# Decoupling the two spins with squares of Cholesky vectors: one C–O σ bond and two lone pairs of performic acid with its O1–C–O3–O4 dihedral at 30°

Performic acid (CH₂O₃, SMILES O=COO, with its heavy atoms numbered from the left), turned about its C–O3 bond so that the dihedral O1–C–O3–O4 is 30° (from 0°). Bond lengths in Å: C–O3 1.32. We keep 6 electrons in 4 delocalized RHF/6-31G orbitals, named by their main parts, and freeze the other 26. Filled in the mean field: 1 = σ(C–O3) + sp(O3), 2 = σ(C–O3) − sp(O3), 3 = p(O3). Empty: 4 = σ*(C–O3). The exchange integrals (pq|pq) listed below are rounded up, to keep the repulsion positive.

H = Σ h_pq E_pq + ½ Σ (pq|rs) (E_pq E_rs − δ_qr E_ps), where E_pq = a†_p↑ a_q↑ + a†_p↓ a_q↓. It is defined by these rounded integrals, in units of 5 millihartree, with h_pq = h_qp and (pq|rs) = (qp|rs) = (rs|pq). Any others are zero.
h11 = −948, h22 = −806, h33 = −791, h44 = −558, h12 = 16, h13 = −1, h14 = 124, h23 = 4, h24 = 59, h34 = 3
(11|11) = 164, (11|22) = 136, (11|33) = 141, (11|44) = 135, (22|22) = 154, (22|33) = 135, (22|44) = 113, (33|33) = 150, (33|44) = 112, (44|44) = 134
(12|12) = 24, (13|13) = 24, (14|14) = 26, (23|23) = 10, (24|24) = 16, (34|34) = 6
(11|12) = 7, (11|14) = −29, (11|23) = −1, (11|24) = −5, (11|34) = −1, (22|12) = −15, (22|13) = 1, (22|14) = −19, (22|23) = −1, (22|24) = −17, (33|12) = −8, (33|13) = 1, (33|14) = −28, (33|23) = −1, (33|24) = −14, (33|34) = −1, (44|12) = 16, (44|14) = −9, (44|24) = 5
(12|14) = 4, (12|23) = 1, (12|24) = 8, (13|23) = −7, (13|34) = −7, (14|24) = 13, (23|24) = 1

Proved bounds are rounded outwards, and the gaps between them come from the printed numbers. Means, estimates and other approximate numbers below are rounded one at a time, so a list of them can miss its exact total in the last digit, and one that shows as zero may just be small. The bounds and gains that are used to compare choices come from unrounded coefficients, so a proof with rounded ones can differ from them. Choices that are combined are tuned again together, so their gains do not simply add.

The aim is to bound the lowest energy E of 6 electrons from below. Every level has a state with three electrons of each spin. One spin then has 4 states, against 16 for both together. So the plan is to pay for the repulsion between opposite spins with squares, and to solve what is left for each spin exactly.

## A trial state

H is small enough to diagonalize numerically, so we use the ground state and its energy to choose a short trial state, allowing up to seven configurations and 26 determinants in all. For an upper bound, mix these configurations, where |↑↓22⟩ means a†_1↑ a†_2↓ a†_3↑ a†_3↓ a†_4↑ a†_4↓ acting on the vacuum, and so on:
φ1 = |2220⟩
φ2 = |0222⟩
φ3 = |↑↓22⟩ − |↓↑22⟩
φ4 = |2022⟩
The determinant |2220⟩ has the energy −2·948 − 2·806 − 2·791 + 164 + 154 + 150 + 4·136 + 4·141 + 4·135 − 2·24 − 2·24 − 2·10 = −3090. By the Slater–Condon rules, the lower triangle of ⟨φi|H + 3090|φj⟩ is
φ1: 0
φ2: 26, 594
φ3: −26, 22, 980
φ4: 16, 24, 66, 384
Take ψ = 100 φ1 − 4 φ2 + 3 φ3 − 4 φ4. Then ⟨ψ|H + 3090|ψ⟩ = −26076 and ⟨ψ|ψ⟩ = 10050, so E ≤ −3090 − 26076/10050 ≤ −3092.59.

## The repulsion between the spins

For one spin, let δn1 be the occupation of orbital 1 less its value in φ1, let T12 = a†_1 a_2 + a†_2 a_1, and so on, and let X_pq be δn_p for p = q and T_pq for p < q. Then
H = −1292 + H↑ + H↓ + C, with C = Σ (pq|rs) X_pq↑ X_rs↓.
Here H↑ has all the terms that act only on up electrons, along with the mean field of the down electrons in φ1, and likewise H↓. Eliminate δn4, since the δn add up to zero, and factorize C by Cholesky's method, each time taking the largest remaining diagonal element among the T that excite φ1. With the vectors rounded, and their weights lowered to keep the rest positive,
C = 25.8 L1↑ L1↓ + 9.4 L2↑ L2↓ + 5.9 L3↑ L3↓ + C′
L1 = T14 − 0.77 δn1 − 0.38 δn2 − 0.73 δn3 + 0.15 T12 + 0.5 T24
L2 = T24 − 0.01 δn1 − 1.79 δn2 − δn3 + 0.64 T12 + 0.01 T14 + 0.1 T23
L3 = T34 − 0.17 δn1 − 0.17 δn3 − 1.17 T13
Exact elimination shows that the matrix of C′ is positive too, so C′ is a sum of more such terms.

## The plain squares

The square (L↑ + L↓)² shows that L↑ L↓ ≥ −½ L↑² − ½ L↓². Using this for every term cancels the repulsion within each spin too, and leaves each spin the one-electron operator
F = −923 − 185 δn1 − 58 δn2 − 34 δn3 + 71 δn4 − 15 T12 + 2 T13 − 9.5 T14 − T23 − 9 T24 − T34
Its lowest eigenvalue, rounded down and checked in exact arithmetic, gives Onsager's bound, E ≥ −1292 − 2·923.92 = −3139.84, which is about 47.25 below the upper bound. In φ1, each T_ia from a filled to an empty orbital has ⟨T_ia²⟩ = 1, so these squares have the mean Σ (ia|ia) = 26 + 16 + 6 = 48.

## Squares that nearly vanish

Let A be the anti-Hermitian partner of L, with a†_i a_a − a†_a a_i in place of each such T_ia, and no other terms. Then L + A annihilates φ1. For any w > 0 and any y,
w |L↑ + y A↑ + L↓/4w|² = ½ L↑ L↓ + w |L↑ + y A↑|² + L↓²/16w,
where |B|² = B†B, and the same square with the spins exchanged pays for the other half. The plain square has w = ¼ and y = 0. With y near 1, a larger w lowers φ1 less, but lowers the state that L excites more. Suppose that L has the weight K, and that the state excited by its first T lies Δ above φ1 in F. If nothing else mattered, the best values would be w = √(Δ² + K²)/4K and y = Δ/√(Δ² + K²), and would raise the bound by K + Δ − √(Δ² + K²).

That estimate takes each vector alone, and ignores all other states and terms. The last column is what each really adds to those above it, with every w and y tuned (computed, not proved).

| vector | K | Δ | estimated w | estimated gain | computed gain |
| --- | --- | --- | --- | --- | --- |
| L1 | 25.8 | 256 | 2.5 | 24.50 | 28.43 |
| L2 | 9.4 | 129 | 3.4 | 9.06 | 9.89 |
| L3 | 5.9 | 105 | 4.5 | 5.73 | 6.06 |

Treat L1, L2 and L3, and keep the plain squares for the rest. Each spin is then left with the matrix F − Σ K (w |L + y A|² + L²/16w − ½ L²). Rounding can spoil the best w and y, so for a proof we tune them three times, with different safety margins, and keep the best rounded set.
Tuning gives (w, y) = (1.28, 1.01) for L1, (w, y) = (1.03, 1.08) for L2 and (w, y) = (1.72, 1.05) for L3. With one spin's occupations written in a row, the diagonal elements of its matrix are then about
1110: −901.7, 1101: −885.3, 1011: −885.9, 0111: −814.6
Its lowest eigenvector has a weight of about 1.00 on the mean field, and its lowest eigenvalue is at least −901.74. So E ≥ −1292 − 2·901.74 = −3095.48.

The lower bound is at most 2.89 below the upper bound. Evaluating each nonnegative part in ψ shows where that slack lies.

| part | slack |
| --- | --- |
| the squares for L1 | 0.62 |
| the squares for L2 | 0.82 |
| the squares for L3 | 0.55 |
| the plain squares for the rest of C | 0.60 |
| each spin's matrix, above its lowest eigenvalue | 0.30 |

We also tried measuring each X in the squares from a new centre, found by a numerical search. A proof with the new centres raises the bound by only about 0.42, so keep the simpler one.

## Result

So −3095.48 ≤ E ≤ −3092.59 is proved for this Hamiltonian. The window is 2.89 wide (about 14 millihartree), against the 2.59 by which the upper bound lies below the mean-field determinant. Diagonalizing in floating point gives E ≈ −3092.71, which isn't part of the proof.

# The same method for one C–N σ bond and two lone pairs of the anion N=[C-]N with its N1–C–N3 angle at 105°

The anion CH₃N₂⁻ (SMILES N=[C-]N, with its heavy atoms numbered from the left), with its N1–C–N3 angle set to 105°. Bond lengths in Å: C–N3 1.45. We keep 6 electrons in 4 localized RHF/6-31G* orbitals, and freeze the other 18. Filled in the mean field: 1 = σ(C–N3), 2 = sp(N3), 3 = sp(C). Empty: 4 = σ*(C–N3). The exchange integrals (pq|pq) listed below are rounded up, to keep the repulsion positive.

H = Σ h_pq E_pq + ½ Σ (pq|rs) (E_pq E_rs − δ_qr E_ps), where E_pq = a†_p↑ a_q↑ + a†_p↓ a_q↓. It is defined by these rounded integrals, in millihartree, with h_pq = h_qp and (pq|rs) = (qp|rs) = (rs|pq). Any others are zero.
h11 = −3220, h22 = −2495, h33 = −2150, h44 = −2078, h12 = −127, h13 = −156, h14 = 127, h23 = −4, h24 = 65, h34 = −155
(11|11) = 779, (11|22) = 546, (11|33) = 404, (11|44) = 655, (22|22) = 663, (22|33) = 281, (22|44) = 470, (33|33) = 624, (33|44) = 480, (44|44) = 646
(12|12) = 52, (13|13) = 16, (14|14) = 152, (23|23) = 3, (24|24) = 23, (34|34) = 44
(11|12) = 2, (11|13) = 15, (11|14) = −74, (11|23) = 1, (11|24) = −18, (11|34) = 56, (22|12) = 40, (22|13) = 3, (22|14) = −119, (22|23) = −1, (22|24) = −9, (22|34) = 36, (33|12) = −1, (33|13) = 17, (33|14) = 91, (33|23) = −2, (33|24) = −15, (33|34) = −10, (44|12) = 1, (44|13) = 15, (44|14) = 8, (44|23) = −1, (44|24) = −18, (44|34) = 31
(12|13) = 2, (12|14) = −9, (12|24) = −22, (13|14) = 16, (13|23) = −1, (13|24) = −2, (13|34) = 20, (14|23) = −1, (14|24) = −6, (14|34) = −7, (23|24) = 3, (23|34) = −1, (24|34) = −1

The aim is to bound the lowest energy E of 6 electrons from below. Every level has a state with three electrons of each spin. One spin then has 4 states, against 16 for both together.

## A trial state

H is small enough to diagonalize numerically, so we use the ground state and its energy to choose a short trial state, allowing up to seven configurations and 26 determinants in all. For an upper bound, mix these configurations, where |↑2↓2⟩ means a†_1↑ a†_2↑ a†_2↓ a†_3↓ a†_4↑ a†_4↓ acting on the vacuum, and so on:
φ1 = |2220⟩
φ2 = |0222⟩
φ3 = |2202⟩
φ4 = |↑2↓2⟩ − |↓2↑2⟩
The determinant |2220⟩ has the energy −2·3220 − 2·2495 − 2·2150 + 779 + 663 + 624 + 4·546 + 4·404 + 4·281 − 2·52 − 2·16 − 2·3 = −8882. By the Slater–Condon rules, the lower triangle of ⟨φi|H + 8882|φj⟩ is
φ1: 0
φ2: 152, 2153
φ3: 44, 16, 1614
φ4: 14, −192, −196, 3204
Take ψ = 100 φ1 − 7 φ2 − 3 φ3 − φ4. Then ⟨ψ|H + 8882|ψ⟩ = −121965 and ⟨ψ|ψ⟩ = 10060, so E ≤ −8882 − 121965/10060 ≤ −8894.1.

## The repulsion between the spins

For one spin, let δn1 be the occupation of orbital 1 less its value in φ1, let T12 = a†_1 a_2 + a†_2 a_1, and so on, and let X_pq be δn_p for p = q and T_pq for p < q. Then
H = −4528 + H↑ + H↓ + C, with C = Σ (pq|rs) X_pq↑ X_rs↓.
Eliminate δn4, since the δn add up to zero, and factorize C by Cholesky's method, each time taking the largest remaining diagonal element among the T that excite φ1. With the vectors rounded, and their weights lowered to keep the rest positive,
C = 150 L1↑ L1↓ + 43 L2↑ L2↓ + 22 L3↑ L3↓ + C′
L1 = T14 − 0.54 δn1 − 0.84 δn2 + 0.55 δn3 − 0.06 T12 + 0.11 T13 − 0.01 T23 − 0.04 T24 − 0.05 T34
L2 = T34 + 0.48 δn1 − 0.03 δn2 − 0.85 δn3 − 0.01 T12 + 0.48 T13 + 0.01 T14 − 0.02 T23 − 0.03 T24
L3 = T24 − 0.12 δn1 + 0.17 δn2 + 0.23 δn3 − 0.98 T12 − 0.03 T13 + 0.13 T23
Exact elimination shows that the matrix of C′ is positive too, so C′ is a sum of more such terms.

## The plain squares

The square (L↑ + L↓)² shows that L↑ L↓ ≥ −½ L↑² − ½ L↓². Using this for every term cancels the repulsion within each spin too, and leaves each spin the one-electron operator
F = −2286.5 − 261.5 δn1 + 114.5 δn2 + 124.5 δn3 + 699.5 δn4 − 62.5 T12 − 98.5 T13 − 43 T14 − 7 T23 − 0.5 T24 − 11 T34
Its lowest eigenvalue, rounded down and checked in exact arithmetic, gives Onsager's bound, E ≥ −4528 − 2·2288.6 = −9105.2, which is about 211.1 below the upper bound. In φ1, each T_ia from a filled to an empty orbital has ⟨T_ia²⟩ = 1, so these squares have the mean Σ (ia|ia) = 152 + 23 + 44 = 219.

## Squares that nearly vanish

The last column is what each really adds to those above it, with every w and y tuned (computed, not proved).

| vector | K | Δ | estimated w | estimated gain | computed gain |
| --- | --- | --- | --- | --- | --- |
| L1 | 150 | 961 | 1.6 | 138.4 | 140.1 |
| L2 | 43 | 575 | 3.4 | 41.4 | 34.8 |
| L3 | 22 | 585 | 6.7 | 21.6 | 23.2 |

Treat L1, L2 and L3, and keep the plain squares for the rest.
Tuning gives (w, y) = (1.17, 1) for L1, (w, y) = (1.44, 0.96) for L2 and (w, y) = (1.99, 1.04) for L3. With one spin's occupations written in a row, the diagonal elements of its matrix are then about
1110: −2189, 1101: −2008, 1011: −1985, 0111: −2046
Its lowest eigenvector has a weight of about 1.00 on the mean field, and its lowest eigenvalue is at least −2189.6. So E ≥ −4528 − 2·2189.6 = −8907.2.

The lower bound is at most 13.1 below the upper bound.

| part | slack |
| --- | --- |
| the squares for L1 | 2.9 |
| the squares for L2 | 2.4 |
| the squares for L3 | 2.0 |
| the plain squares for the rest of C | 4.2 |
| each spin's matrix, above its lowest eigenvalue | 1.5 |
| rounding of the total and of the rows above | 0.1 |

We also tried measuring each X in the squares from a new centre, found by a numerical search. A proof with the new centres raises the bound by only about 0.6, so keep the simpler one.

## Result

So −8907.2 ≤ E ≤ −8894.1 is proved for this Hamiltonian. The window is 13.1 millihartree wide, against the 12.1 by which the upper bound lies below the mean-field determinant. Diagonalizing in floating point gives E ≈ −8894.6, which isn't part of the proof.

# The same method for one C–N σ bond and two lone pairs of the anion N=[C-]N with its N1–C–N3 angle at 165°

The anion CH₃N₂⁻ (SMILES N=[C-]N, with its heavy atoms numbered from the left), with its N1–C–N3 angle set to 165°. Bond lengths in Å: C–N3 1.45. We keep 6 electrons in 4 localized RHF/6-31G* orbitals, and freeze the other 18. Filled in the mean field: 1 = σ(C–N3), 2 = sp(N3), 3 = sp(C). Empty: 4 = σ*(C–N3). The exchange integrals (pq|pq) listed below are rounded up, to keep the repulsion positive.

H = Σ h_pq E_pq + ½ Σ (pq|rs) (E_pq E_rs − δ_qr E_ps), where E_pq = a†_p↑ a_q↑ + a†_p↓ a_q↓. It is defined by these rounded integrals, in millihartree, with h_pq = h_qp and (pq|rs) = (qp|rs) = (rs|pq). Any others are zero.
h11 = −3227, h22 = −2552, h33 = −2078, h44 = −2199, h12 = −141, h13 = −162, h14 = 122, h23 = −26, h24 = 79, h34 = −78
(11|11) = 748, (11|22) = 526, (11|33) = 440, (11|44) = 683, (22|22) = 670, (22|33) = 306, (22|44) = 505, (33|33) = 568, (33|44) = 469, (44|44) = 686
(12|12) = 45, (13|13) = 28, (14|14) = 167, (23|23) = 4, (24|24) = 28, (34|34) = 27
(11|12) = 10, (11|13) = 10, (11|14) = −44, (11|23) = 3, (11|24) = −24, (11|34) = 16, (22|12) = 39, (22|13) = 9, (22|14) = −121, (22|23) = 2, (22|24) = −11, (22|34) = 14, (33|12) = 2, (33|13) = 33, (33|14) = 82, (33|23) = −2, (33|24) = −17, (33|34) = 19, (44|12) = 7, (44|13) = 9, (44|14) = −9, (44|23) = 2, (44|24) = −21, (44|34) = 11
(12|13) = 3, (12|14) = −11, (12|23) = 2, (12|24) = −23, (12|34) = 1, (13|14) = 1, (13|24) = −2, (13|34) = 22, (14|23) = −1, (14|24) = −6, (14|34) = −7, (23|24) = 1, (23|34) = −1

The aim is to bound the lowest energy E of 6 electrons from below. Every level has a state with three electrons of each spin. One spin then has 4 states, against 16 for both together.

## A trial state

H is small enough to diagonalize numerically, so we use the ground state and its energy to choose a short trial state, allowing up to seven configurations and 26 determinants in all. For an upper bound, mix these configurations, where |↑2↓2⟩ means a†_1↑ a†_2↑ a†_2↓ a†_3↓ a†_4↑ a†_4↓ acting on the vacuum, and so on:
φ1 = |2220⟩
φ2 = |0222⟩
φ3 = |2202⟩
φ4 = |↑2↓2⟩ − |↓2↑2⟩
The determinant |2220⟩ has the energy −2·3227 − 2·2552 − 2·2078 + 748 + 670 + 568 + 4·526 + 4·440 + 4·306 − 2·45 − 2·28 − 2·4 = −8794. By the Slater–Condon rules, the lower triangle of ⟨φi|H + 8794|φj⟩ is
φ1: 0
φ2: 167, 2062
φ3: 27, 28, 1318
φ4: 14, −176, −222, 3000
Take ψ = 100 φ1 − 8 φ2 − 2 φ3 − φ4. Then ⟨ψ|H + 8794|ψ⟩ = −143368 and ⟨ψ|ψ⟩ = 10070, so E ≤ −8794 − 143368/10070 ≤ −8808.2.

## The repulsion between the spins

For one spin, let δn1 be the occupation of orbital 1 less its value in φ1, let T12 = a†_1 a_2 + a†_2 a_1, and so on, and let X_pq be δn_p for p = q and T_pq for p < q. Then
H = −4530 + H↑ + H↓ + C, with C = Σ (pq|rs) X_pq↑ X_rs↓.
Eliminate δn4, since the δn add up to zero, and factorize C by Cholesky's method, each time taking the largest remaining diagonal element among the T that excite φ1. With the vectors rounded, and their weights lowered to keep the rest positive,
C = 165 L1↑ L1↓ + 27 L2↑ L2↓ + 26 L3↑ L3↓ + C′
L1 = T14 − 0.21 δn1 − 0.67 δn2 + 0.54 δn3 − 0.07 T12 + 0.01 T13 − 0.01 T23 − 0.04 T24 − 0.04 T34
L2 = T24 − 0.16 δn1 + 0.2 δn2 + 0.27 δn3 − 0.85 T12 − 0.07 T13 + 0.02 T14 + 0.03 T23 − 0.01 T34
L3 = T34 + 0.13 δn1 − 0.05 δn2 + 0.44 δn3 + 0.01 T12 + 0.82 T13 − 0.01 T14 − 0.04 T23
Exact elimination shows that the matrix of C′ is positive too, so C′ is a sum of more such terms.

## The plain squares

The square (L↑ + L↓)² shows that L↑ L↓ ≥ −½ L↑² − ½ L↓². Using this for every term cancels the repulsion within each spin too, and leaves each spin the one-electron operator
F = −2243 − 293 δn1 + 78.5 δn2 + 236.5 δn3 + 661 δn4 − 60.5 T12 − 77 T13 − 17 T14 − 21.5 T23 − 3 T24 + 4 T34
Its lowest eigenvalue, rounded down and checked in exact arithmetic, gives Onsager's bound, E ≥ −4530 − 2·2243.4 = −9016.8, which is about 208.6 below the upper bound. In φ1, each T_ia from a filled to an empty orbital has ⟨T_ia²⟩ = 1, so these squares have the mean Σ (ia|ia) = 167 + 28 + 27 = 222.

## Squares that nearly vanish

The last column is what each really adds to those above it, with every w and y tuned (computed, not proved).

| vector | K | Δ | estimated w | estimated gain | computed gain |
| --- | --- | --- | --- | --- | --- |
| L1 | 165 | 954 | 1.5 | 150.8 | 149.7 |
| L2 | 27 | 582.5 | 5.4 | 26.4 | 23.7 |
| L3 | 26 | 424.5 | 4.1 | 25.2 | 24.6 |

Treat L1, L2 and L3, and keep the plain squares for the rest.
Tuning gives (w, y) = (1.19, 0.98) for L1, (w, y) = (2.1, 1) for L2 and (w, y) = (1.52, 0.99) for L3. With one spin's occupations written in a row, the diagonal elements of its matrix are then about
1110: −2144, 1101: −2027, 1011: −1965, 0111: −2043
Its lowest eigenvector has a weight of about 1.00 on the mean field, and its lowest eigenvalue is at least −2144.4. So E ≥ −4530 − 2·2144.4 = −8818.8.

The lower bound is at most 10.6 below the upper bound.

| part | slack |
| --- | --- |
| the squares for L1 | 1.4 |
| the squares for L2 | 2.2 |
| the squares for L3 | 1.6 |
| the plain squares for the rest of C | 4.3 |
| each spin's matrix, above its lowest eigenvalue | 1.1 |

We also tried measuring each X in the squares from a new centre, found by a numerical search. A proof with the new centres doesn't raise the bound, so keep the simpler one.

## Result

So −8818.8 ≤ E ≤ −8808.2 is proved for this Hamiltonian. The window is 10.6 millihartree wide, against the 14.2 by which the upper bound lies below the mean-field determinant. Diagonalizing in floating point gives E ≈ −8808.8, which isn't part of the proof.

# The same method for one C–N σ bond and two lone pairs of the anion N=[C-]N with its N1–C–N3 angle at 180°

The anion CH₃N₂⁻ (SMILES N=[C-]N, with its heavy atoms numbered from the left), with its N1–C–N3 angle set to 180°. Bond lengths in Å: C–N3 1.45. We keep 6 electrons in 4 localized RHF/6-31G* orbitals, and freeze the other 18. Filled in the mean field: 1 = σ(C–N3), 2 = sp(N3), 3 = p(C). Empty: 4 = σ*(C–N3). The exchange integrals (pq|pq) listed below are rounded up, to keep the repulsion positive.

H = Σ h_pq E_pq + ½ Σ (pq|rs) (E_pq E_rs − δ_qr E_ps), where E_pq = a†_p↑ a_q↑ + a†_p↓ a_q↓. It is defined by these rounded integrals, in millihartree, with h_pq = h_qp and (pq|rs) = (qp|rs) = (rs|pq). Any others are zero.
h11 = −3240, h22 = −2551, h33 = −2036, h44 = −2258, h12 = −133, h13 = 36, h14 = 112, h23 = 20, h24 = 82, h34 = 18
(11|11) = 737, (11|22) = 522, (11|33) = 461, (11|44) = 691, (22|22) = 670, (22|33) = 309, (22|44) = 520, (33|33) = 526, (33|44) = 481, (44|44) = 702
(12|12) = 44, (13|13) = 43, (14|14) = 169, (23|23) = 3, (24|24) = 29, (34|34) = 35
(11|12) = 10, (11|13) = −1, (11|14) = −38, (11|23) = −3, (11|24) = −24, (11|34) = −2, (22|12) = 37, (22|13) = −3, (22|14) = −123, (22|23) = −1, (22|24) = −10, (22|34) = −3, (33|13) = −10, (33|14) = 91, (33|24) = −18, (33|34) = −7, (44|12) = 7, (44|13) = −1, (44|14) = −19, (44|23) = −2, (44|24) = −20, (44|34) = −1
(12|13) = −2, (12|14) = −11, (12|24) = −23, (12|34) = −1, (13|14) = 1, (13|23) = −1, (13|24) = 1, (13|34) = 32, (14|24) = −6, (14|34) = 2, (23|34) = −2

The aim is to bound the lowest energy E of 6 electrons from below. Every level has a state with three electrons of each spin. One spin then has 4 states, against 16 for both together.

## A trial state

H is small enough to diagonalize numerically, so we use the ground state and its energy to choose a short trial state, allowing up to seven configurations and 26 determinants in all. For an upper bound, mix these configurations, where |2220⟩ means a†_1↑ a†_1↓ a†_2↑ a†_2↓ a†_3↑ a†_3↓ acting on the vacuum, and so on:
φ1 = |2220⟩
φ2 = |0222⟩
φ3 = |2202⟩
The determinant |2220⟩ has the energy −2·3240 − 2·2551 − 2·2036 + 737 + 670 + 526 + 4·522 + 4·461 + 4·309 − 2·44 − 2·43 − 2·3 = −8733. By the Slater–Condon rules, the lower triangle of ⟨φi|H + 8733|φj⟩ is
φ1: 0
φ2: 169, 2047
φ3: 35, 43, 1192
Take ψ = 50 φ1 − 4 φ2 − φ3. Then ⟨ψ|H + 8733|ψ⟩ = −36812 and ⟨ψ|ψ⟩ = 2517, so E ≤ −8733 − 36812/2517 ≤ −8747.6.

## The repulsion between the spins

For one spin, let δn1 be the occupation of orbital 1 less its value in φ1, let T12 = a†_1 a_2 + a†_2 a_1, and so on, and let X_pq be δn_p for p = q and T_pq for p < q. Then
H = −4517 + H↑ + H↓ + C, with C = Σ (pq|rs) X_pq↑ X_rs↓.
Eliminate δn4, since the δn add up to zero, and factorize C by Cholesky's method, each time taking the largest remaining diagonal element among the T that excite φ1. With the vectors rounded, and their weights lowered to keep the rest positive,
C = 167 L1↑ L1↓ + 34 L2↑ L2↓ + 28 L3↑ L3↓ + C′
L1 = T14 − 0.11 δn1 − 0.62 δn2 + 0.65 δn3 − 0.07 T12 + 0.01 T13 − 0.04 T24 + 0.01 T34
L2 = T34 − 0.02 δn1 − 0.03 δn2 − 0.2 δn3 − 0.03 T12 + 0.91 T13 + 0.01 T14 − 0.06 T23
L3 = T24 − 0.16 δn1 + 0.2 δn2 + 0.22 δn3 − 0.82 T12 + 0.04 T13 + 0.02 T14
Exact elimination shows that the matrix of C′ is positive too, so C′ is a sum of more such terms.

## The plain squares

The square (L↑ + L↓)² shows that L↑ L↓ ≥ −½ L↑² − ½ L↓². Using this for every term cancels the repulsion within each spin too, and leaves each spin the one-electron operator
F = −2224.5 − 296.5 δn1 + 78 δn2 + 252.5 δn3 + 658.5 δn4 − 59 T12 + 12.5 T13 − 4 T14 + 13.5 T23 − 0.5 T24 − 2.5 T34
Its lowest eigenvalue, rounded down and checked in exact arithmetic, gives Onsager's bound, E ≥ −4517 − 2·2224.6 = −8966.2, which is about 218.6 below the upper bound. In φ1, each T_ia from a filled to an empty orbital has ⟨T_ia²⟩ = 1, so these squares have the mean Σ (ia|ia) = 169 + 29 + 35 = 233.

## Squares that nearly vanish

The last column is what each really adds to those above it, with every w and y tuned (computed, not proved).

| vector | K | Δ | estimated w | estimated gain | computed gain |
| --- | --- | --- | --- | --- | --- |
| L1 | 167 | 955 | 1.5 | 152.5 | 151.4 |
| L2 | 34 | 406 | 3.0 | 32.6 | 27.9 |
| L3 | 28 | 580.5 | 5.2 | 27.3 | 28.7 |

Treat L1, L2 and L3, and keep the plain squares for the rest.
Tuning gives (w, y) = (1.24, 0.98) for L1, (w, y) = (1.51, 0.99) for L2 and (w, y) = (2.1, 1.01) for L3. With one spin's occupations written in a row, the diagonal elements of its matrix are then about
1110: −2121, 1101: −2096, 1011: −1954, 0111: −2070
Its lowest eigenvector has a weight of about 1.00 on the mean field, and its lowest eigenvalue is at least −2120.7. So E ≥ −4517 − 2·2120.7 = −8758.4.

The lower bound is at most 10.8 below the upper bound.

| part | slack |
| --- | --- |
| the squares for L1 | 1.0 |
| the squares for L2 | 2.3 |
| the squares for L3 | 2.2 |
| the plain squares for the rest of C | 4.5 |
| each spin's matrix, above its lowest eigenvalue | 0.8 |

We also tried measuring each X in the squares from a new centre, found by a numerical search. A proof with the new centres raises the bound by only about 0.2, so keep the simpler one.

## Result

So −8758.4 ≤ E ≤ −8747.6 is proved for this Hamiltonian. The window is 10.8 millihartree wide, against the 14.6 by which the upper bound lies below the mean-field determinant. Diagonalizing in floating point gives E ≈ −8748.3, which isn't part of the proof.

# The same method for 6 electrons in 5 orbitals of cyanic acid with its O–C bond stretched to 1.45 Å

Cyanic acid (CHNO, SMILES OC#N), with its O–C bond stretched from 1.28 to 1.45 Å. Bond lengths in Å: C–N 1.14. We keep 6 electrons in 5 localized RHF/cc-pVDZ orbitals, and freeze the other 16. Filled in the mean field: 1 = σ(O–C), 2 = sp(N), 3 = π(C–N). Empty: 4 = σ*(O–C), 5 = π*(C–N). The exchange integrals (pq|pq) listed below are rounded up, to keep the repulsion positive.

H = Σ h_pq E_pq + ½ Σ (pq|rs) (E_pq E_rs − δ_qr E_ps), where E_pq = a†_p↑ a_q↑ + a†_p↓ a_q↓. It is defined by these rounded integrals, in millihartree, with h_pq = h_qp and (pq|rs) = (qp|rs) = (rs|pq). Any others are zero.
h11 = −2910, h22 = −2805, h33 = −2679, h44 = −2022, h55 = −2325, h12 = 26, h14 = 170, h24 = 33, h35 = 127
(11|11) = 771, (11|22) = 232, (11|33) = 347, (11|44) = 710, (11|55) = 411, (22|22) = 764, (22|33) = 492, (22|44) = 250, (22|55) = 489, (33|33) = 545, (33|44) = 372, (33|55) = 529, (44|44) = 706, (44|55) = 436, (55|55) = 551
(12|12) = 2, (13|13) = 11, (14|14) = 192, (15|15) = 23, (23|23) = 42, (24|24) = 7, (25|25) = 57, (34|34) = 14, (35|35) = 150, (45|45) = 33
(11|12) = 12, (11|14) = 61, (11|24) = 27, (11|35) = 106, (22|12) = −5, (22|14) = −42, (22|24) = −45, (22|35) = −165, (33|12) = −7, (33|14) = −79, (33|24) = −14, (33|35) = −39, (44|12) = 9, (44|14) = 40, (44|24) = 24, (44|35) = 110, (55|12) = −6, (55|14) = −85, (55|24) = −10, (55|35) = −10
(12|14) = 13, (12|24) = 1, (12|35) = −1, (13|15) = 14, (13|23) = −3, (13|25) = −3, (13|34) = −12, (13|45) = −18, (14|24) = 8, (14|35) = −33, (15|25) = −9, (15|34) = −16, (15|45) = −24, (23|25) = −45, (23|34) = 1, (23|45) = 3, (24|35) = 20, (25|34) = 6, (25|45) = 7, (34|45) = 20

The aim is to bound the lowest energy E of 6 electrons from below. Every level has a state with three electrons of each spin. One spin then has 10 states, against 100 for both together.

## A trial state

H is small enough to diagonalize numerically, so we use the ground state and its energy to choose a short trial state, allowing up to seven configurations and 26 determinants in all. For an upper bound, mix these configurations, where |↑2↓↑↓⟩ means a†_1↑ a†_2↑ a†_2↓ a†_3↓ a†_4↑ a†_5↓ acting on the vacuum, and so on:
φ1 = |22200⟩
φ2 = |22002⟩
φ3 = |02220⟩
φ4 = |↑2↓↑↓⟩ − |↑2↓↓↑⟩ − |↓2↑↑↓⟩ + |↓2↑↓↑⟩
φ5 = |20202⟩
φ6 = |02022⟩
φ7 = |2↑↑↓↓⟩ + |2↑↓↑↓⟩ − 2|2↑↓↓↑⟩ − 2|2↓↑↑↓⟩ + |2↓↑↓↑⟩ + |2↓↓↑↑⟩
The determinant |22200⟩ has the energy −2·2910 − 2·2805 − 2·2679 + 771 + 764 + 545 + 4·232 + 4·347 + 4·492 − 2·2 − 2·11 − 2·42 = −10534. By the Slater–Condon rules, the lower triangle of ⟨φi|H + 10534|φj⟩ is
φ1: 0
φ2: 150, 904
φ3: 192, 0, 1867
φ4: 98, −6, −6, 4918
φ5: 57, 42, 0, 0, 1353
φ6: 0, 192, 150, 98, 0, 2757
φ7: −120, −102, 0, −162, 18, 0, 17268
Take ψ = 200 φ1 − 32 φ2 − 20 φ3 − 4 φ4 − 7 φ5 + 3 φ6 + φ7. Then ⟨ψ|H + 10534|ψ⟩ = −1994162 and ⟨ψ|ψ⟩ = 41558, so E ≤ −10534 − 1994162/41558 ≤ −10581.9.

## The repulsion between the spins

For one spin, let δn1 be the occupation of orbital 1 less its value in φ1, let T12 = a†_1 a_2 + a†_2 a_1, and so on, and let X_pq be δn_p for p = q and T_pq for p < q. Then
H = −4222 + H↑ + H↓ + C, with C = Σ (pq|rs) X_pq↑ X_rs↓.
Eliminate δn5, since the δn add up to zero, and factorize C by Cholesky's method, each time taking the largest remaining diagonal element among the T that excite φ1. With the vectors rounded, and their weights lowered to keep the rest positive,
C = 190 L1↑ L1↓ + 143 L2↑ L2↓ + 56 L3↑ L3↓ + 21 L4↑ L4↓ + 3 L5↑ L5↓ + 3 L6↑ L6↓ + C′
L1 = T14 + 0.76 δn1 + 0.22 δn2 + 0.03 δn3 + 0.65 δn4 + 0.07 T12 + 0.04 T24 − 0.17 T35
L2 = T35 + 0.97 δn1 − 1.02 δn2 − 0.19 δn3 + 0.98 δn4 + 0.01 T12 + 0.15 T24
L3 = T25 − 0.05 T13 − 0.16 T15 − 0.79 T23 + 0.11 T34 + 0.12 T45
L4 = T15 + 0.63 T13 − 0.33 T23 − 0.7 T34 − 1.06 T45
L5 = T24 + 2.99 δn1 − 4.25 δn2 − 0.04 δn3 + 2.31 δn4 + 0.07 T12 + 0.11 T14 − 0.05 T35
L6 = T34 − 0.8 T13 − 0.1 T15 + 0.33 T23 − 0.05 T25 + 1.21 T45
Exact elimination shows that the matrix of C′ is positive too, so C′ is a sum of more such terms.

## The plain squares

The square (L↑ + L↓)² shows that L↑ L↓ ≥ −½ L↑² − ½ L↓². Using this for every term cancels the repulsion within each spin too, and leaves each spin the one-electron operator
F = −3377.5 − 709.5 δn1 − 265 δn2 − 292 δn3 + 166 δn4 + 126 δn5 + 24.5 T12 + 17 T14 − 31 T24 − 39 T35
Its lowest eigenvalue, rounded down and checked in exact arithmetic, gives Onsager's bound, E ≥ −4222 − 2·3383.6 = −10989.2, which is about 407.3 below the upper bound. In φ1, each T_ia from a filled to an empty orbital has ⟨T_ia²⟩ = 1, so these squares have the mean Σ (ia|ia) = 192 + 23 + 7 + 57 + 14 + 150 = 443.

## Squares that nearly vanish

The last column is what each really adds to those above it, with every w and y tuned (computed, not proved).

| vector | K | Δ | estimated w | estimated gain | computed gain |
| --- | --- | --- | --- | --- | --- |
| L1 | 190 | 875.5 | 1.2 | 169.6 | 164.6 |
| L2 | 143 | 418 | 0.8 | 119.2 | 101.1 |
| L3 | 56 | 391 | 1.8 | 52.0 | 68.0 |
| L4 | 21 | 835.5 | 9.9 | 20.7 | 29.3 |
| L5 | 3 | 431 | 35.9 | 3.0 | 3.9 |
| L6 | 3 | 458 | 38.2 | 3.0 | 2.8 |

Treat L1, L2, L3, L4, L5 and L6, and keep the plain squares for the rest.
Tuning gives (w, y) = (0.95, 0.96) for L1, (w, y) = (0.52, 0.89) for L2, (w, y) = (0.96, 1.15) for L3, (w, y) = (1.15, 1.09) for L4, (w, y) = (0.44, 1.27) for L5 and (w, y) = (0.88, 1.09) for L6. With one spin's occupations written in a row, the lowest diagonal elements of its matrix are then about
11100: −3198, 11010: −3059, 01110: −3062, 11001: −3151, 10101: −3192, 10011: −3183, 01011: −3109, 00111: −3122
Its lowest eigenvector has a weight of about 0.98 on the mean field, and its lowest eigenvalue is at least −3199. So E ≥ −4222 − 2·3199 = −10620.

The lower bound is at most 38.1 below the upper bound.

| part | slack |
| --- | --- |
| the squares for L1 | 2.5 |
| the squares for L2 | 6.1 |
| the squares for L3 | 8.9 |
| the squares for L4 | 4.9 |
| the squares for L5 | 1.2 |
| the squares for L6 | 0.7 |
| the plain squares for the rest of C | 7.9 |
| each spin's matrix, above its lowest eigenvalue | 5.8 |
| rounding of the total and of the rows above | 0.1 |

We also tried measuring each X in the squares from a new centre, found by a numerical search. A proof with the new centres raises the bound by only about 3.6, so keep the simpler one.

## Result

So −10620.0 ≤ E ≤ −10581.9 is proved for this Hamiltonian. The window is 38.1 millihartree wide, against the 47.9 by which the upper bound lies below the mean-field determinant. Diagonalizing in floating point gives E ≈ −10582.7, which isn't part of the proof.